Lowest level of a polyomino of 13 squares with free, hard and attractive walls

· · · A · ·
· · B C · ·
D · E F G H
I J K · · ·
L · M · · ·

In the union of these 13 unit squares, a particle has the energy ∫|∇ψ|² + ∮αψ², so that ∂ψ/∂n + αψ = 0 on the boundary. Here α = −0.5 along the right of D; α = ∞ (hard, ψ = 0) along the left of A; and α = 0 (free, or Neumann) on every other wall. Bound the lowest eigenvalue λ, in the continuum, and decide its sign. Also bound s = ∫ψ² over the wall with α = −0.5, for the normalized ground state.

Bounds are rounded outwards (lower ones down, upper ones up). Gaps and the bounds on s come from the printed numbers.

Along a straight run of squares, the energy per unit probability is at least the lowest level of an interval with the same length and end coefficients.

direction | runs | length | α at the ends | level ≥
along x | A | 1 | 0, ∞ | 2.467
along x | BC | 2 | 0, 0 | 0
along x | D | 1 | −0.5, 0 | −0.596
along x | EFGH | 4 | 0, 0 | 0
along x | IJK | 3 | 0, 0 | 0
along x | L, M | 1 | 0, 0 | 0
along y | ACF, DIL | 3 | 0, 0 | 0
along y | BEKM | 4 | 0, 0 | 0
along y | G, H, J | 1 | 0, 0 | 0

No square's two runs are cheaper than D's, so slicing gives λ ≥ −0.596.

From above, try a piecewise bilinear ψ with these corner values:

 ·  ·  ·  0  0  ·  ·
 ·  ·  2  0  1  ·  ·
14 19  2  2  2  2  2
13 13  6  4  2  2  2
11 10  7  6  ·  ·  ·
10 10  6  6  ·  ·  ·

Summed over A to M, ∫|∇ψ|² = (4 + 16 + 16 + 136 + 64 + 16 + 0 + 0 + 40 + 172 + 28 + 4 + 4)/6 = 250/3 and ∫ψ² = (4 + 88 + 64 + 7894 + 472 + 232 + 144 + 144 + 4990 + 2998 + 1204 + 3784 + 1408)/36 = 11713/18. The integral of ψ² is 259 where α = −0.5. So λ ≤ −831/11713 ≤ −0.07094.

Hersch's method gives each shared edge its own number p, and adds p∫ψ² over that edge to the energy on one side and −p∫ψ² on the other, which changes nothing in total. Each square then separates into intervals with these Robin coefficients at their ends (α at walls), and λ is at least the lowest square's level. The table gives each interval's two coefficients and its ground state, with rounded constants and coordinates measured within the square, and adds up the exact levels, each rounded down.

square | x ends: ground state | y ends: ground state | level ≥
A | (∞, 0): sin(πx/2) | (−1.49, 0): cosh(1.61(1−y)) | 2.467 − 2.603 = −0.136
B | (0, 0.46): cos(0.630x) | (−0.45, 0): cosh(0.725(1−y)) | 0.397 − 0.527 = −0.130
C | (−0.46, 0): cosh(0.735(1−x)) | (−0.37, 1.49): sin(0.641(1−y) + 0.41) | −0.540 + 0.410 = −0.130
D | (0, −0.5): cosh(0.772x) | (0.54, 0): cos(0.675(1−y)) | −0.596 + 0.455 = −0.141
E | (0, 0.53): cos(0.670x) | (−0.68, 0.45): cosh(0.761(1−y) + 0.68) | 0.448 − 0.579 = −0.131
F | (−0.53, 0.23): cosh(0.684(1−x) + 0.35) | (0, 0.37): cos(0.573y) | −0.468 + 0.328 = −0.140
G | (−0.23, 0.13): cosh(0.367(1−x) + 0.37) | (0, 0): 1 | −0.135
H | (−0.13, 0): cosh(0.369(1−x)) | (0, 0): 1 | −0.136
I | (0, 0.48): cos(0.642x) | (0.13, −0.54): cosh(0.744y + 0.18) | 0.412 − 0.554 = −0.142
J | (−0.48, 0.66): sinh(0.359(1−x) + 0.61) | (0, 0): 1 | −0.130
K | (−0.66, 0): cosh(0.913(1−x)) | (0.13, 0.68): cos(0.837y − 0.15) | −0.835 + 0.699 = −0.136
L | (0, 0): 1 | (0, −0.13): cosh(0.369y) | −0.136
M | (0, 0): 1 | (0, −0.13): cosh(0.369y) | −0.136

Hence λ ≥ −0.142, set by I. Subdividing tightens this. Each row below uses the optimal p on its grid for the lower bound, and Rayleigh–Ritz with piecewise biquadratic functions for the upper one. The best trial state's kinetic energy is 0.165. Graded parts grow as 1:3:5:… from both ends.

parts per side | numbers p | functions | lower | upper | gap/kinetic energy | time
1 | 13 | 76 | −0.139 | −0.106 | 20% | 6 ms
2 equal | 78 | 256 | −0.126 | −0.111 | 9.1% | 10 ms
4 graded | 364 | 928 | −0.1178 | −0.1133 | 2.7% | 30 ms
8 graded | 1560 | 3520 | −0.1152 | −0.1138 | 0.85% | 0.1 s
16 graded | 6448 | 13696 | −0.11441 | −0.11401 | 0.24% | 0.8 s

The attraction pulls λ below zero, which the bilinear trial state is the first to prove.

If α = −0.5 is changed to β, the old ground state shows that the new level is at most −0.11401 + (β + 0.5)s.

β | lower | upper | hence
−0.75 | −0.29554 | −0.29455 | s ≤ 0.727
−0.55 | −0.14404 | −0.14335 | s ≤ 0.601
−0.45 | −0.08821 | −0.08757 | s ≥ 0.516
−0.25 | −0.00826 | −0.00750 | s ≥ 0.423

The best biquadratic trial state has s = 0.557.